A donor and its image at an impenetrable interface

Let r₁ and r₂ be the distances from z = −0.5 and z = 0.5 on the axis. An electron is kept to z > 0, with ψ = 0 on the boundary and H = −½∇² − 0.5/r₁ − 1/r₂ (its own image is neglected), in effective atomic units. Enclose E, the lowest level that is odd in y, in the continuum (y, z) plane.

Bounds are rounded outwards (lower ones down, upper ones up), as are the least and greatest ratios before they are added. Gaps come from the printed numbers.

Removing the wall and merging the charges gives E ≥ −1/2. Dropping the image and moving the wall up to the nucleus instead gives E ≤ −2/25.

With ξ, η = (r₁ ± r₂) and ψ = y f(ξ)g(η), 2r₁r₂(H − ε)ψ/ψ = α(ξ) + β(η), where
  αf = (1 − ξ²)f″ − 3ξf′ − (½εξ² + 1.5ξ)f,
  βg = (η² − 1)g″ + 3ηg′ + (½εη² − ½η)g.
For positive f and g that vanish at the wall, min α + min β ≥ 0 proves E ≥ ε, and max α + max β ≤ 0 proves E ≤ ε, since (H − ε)ψ/ψ then has one sign (Barta). Write ε = −p²/0.5. Put t = (ξ − 1)/(ξ + 1) in f and η = 1 − t in g, with derivatives in t from now on. The form f = e^(−pξ)(ξ + 1)^σ u(t), with σ = 0.75/p − 1.5, keeps α bounded. When a quotient's numerator and denominator are expanded in t^j(1 − t)^(n − j), it is a weighted mean of the ratios of their coefficients.

At p = 0.315:
  1764αu = −(1764t − 3528t² + 1764t³)u″ − (2646 − 2642.64t − 2226t²)u′ − (3134.9871 + 2146t)u,
  u = 17 + 9t,
  α = (−77108.7807 − 40913.1239t + 720t²)/[1764(17 + 9t)],
  with ratios −77108.7807/29988 ≈ −2.5713, −195130.6853/75852 ≈ −2.5725, −117301.9046/45864 ≈ −2.5576.
  βg = −(2t − t²)g″ − (3 − 3t)g′ − (0.599225 − 0.69845t + 0.099225t²)g, and a finite β needs g″(1) = 0,
  g = (1 − t)(51 − 3t + t³) = 51 − 54t + 3t² + t³ − t⁴,
  β = (131.439525 + 7.418625t − 34.155825t² + 23.69845t³ + 0.69845t⁴ − 0.099225t⁵)/(51 − 3t + t³),
  with ratios 131.439525/51 ≈ 2.5772, 664.61625/252 ≈ 2.6374, 1309.913925/498 ≈ 2.6303, 1280.137975/493 ≈ 2.5966, 632.5/245 ≈ 2.5816, 129/49 ≈ 2.6327.
Since −2.573 + 2.577 > 0, E ≥ −0.19845.

At p = 0.311:
  193442αu = −(193442t − 386884t² + 193442t³)u″ − (290163 − 274851.848t − 255953t²)u′ − (355477.210318 + 248913t)u,
  u = 5 + 3t,
  α = (−2647875.05159 − 1486441.086954t + 21120t²)/[193442(5 + 3t)],
  with ratios −2647875.05159/967210 ≈ −2.7376, −6782191.190134/2514746 ≈ −2.6970, −4113196.138544/1547536 ≈ −2.6579.
  βg = −(2t − t²)g″ − (3 − 3t)g′ − (0.596721 − 0.693442t + 0.096721t²)g,
  g = (1 − t)(49 − 3t + t³) = 49 − 52t + 3t² + t³ − t⁴,
  β = (126.760671 + 5.768821t − 33.819655t² + 23.693442t³ + 0.693442t⁴ − 0.096721t⁵)/(49 − 3t + t³),
  with ratios 126.760671/49 ≈ 2.5870, 639.572176/242 ≈ 2.6429, 1256.862339/478 ≈ 2.6294, 1224.454113/473 ≈ 2.5887, 603.5/235 ≈ 2.5681, 123/47 ≈ 2.6170.
Since −2.657 + 2.643 < 0, E ≤ −0.19344.

Polynomials fitted to flatten α and β do better, and are checked exactly. Numerical solutions guide the fits and each ε. The ranges are taken at ε ≈ E, and gaps are relative to the free level's binding 2/9 for charge 1.
degree | range of α | range of β | lower | upper | relative gap | seconds
2 | 1.6e-4 | 0.60 | −0.208 | −0.179 | 0.13 | 0.1
3 | 8.8e-6 | 0.12 | −0.1981 | −0.1926 | 0.025 | 0.1
4 | 1.2e-6 | 0.034 | −0.1973 | −0.1956 | 0.0077 | 0.1
6 | 3.4e-8 | 0.0014 | −0.196493 | −0.196431 | 2.8e-4 | 0.1
8 | 1.9e-9 | 5.5e-5 | −0.1964640 | −0.1964615 | 1.1e-5 | 0.1
11 | 4.5e-11 | 3.9e-7 | −0.196462781 | −0.196462762 | 8.6e-8 | 0.2
α and β approach the separation constants −2.610 and 2.610 (uncertified).

Varying the nucleus's z:
nucleus's z | lower | upper
0.35 | −0.19056 | −0.19055
0.45 | −0.19440 | −0.19439
0.5 | −0.19647 | −0.19646
0.7 | −0.20562 | −0.20561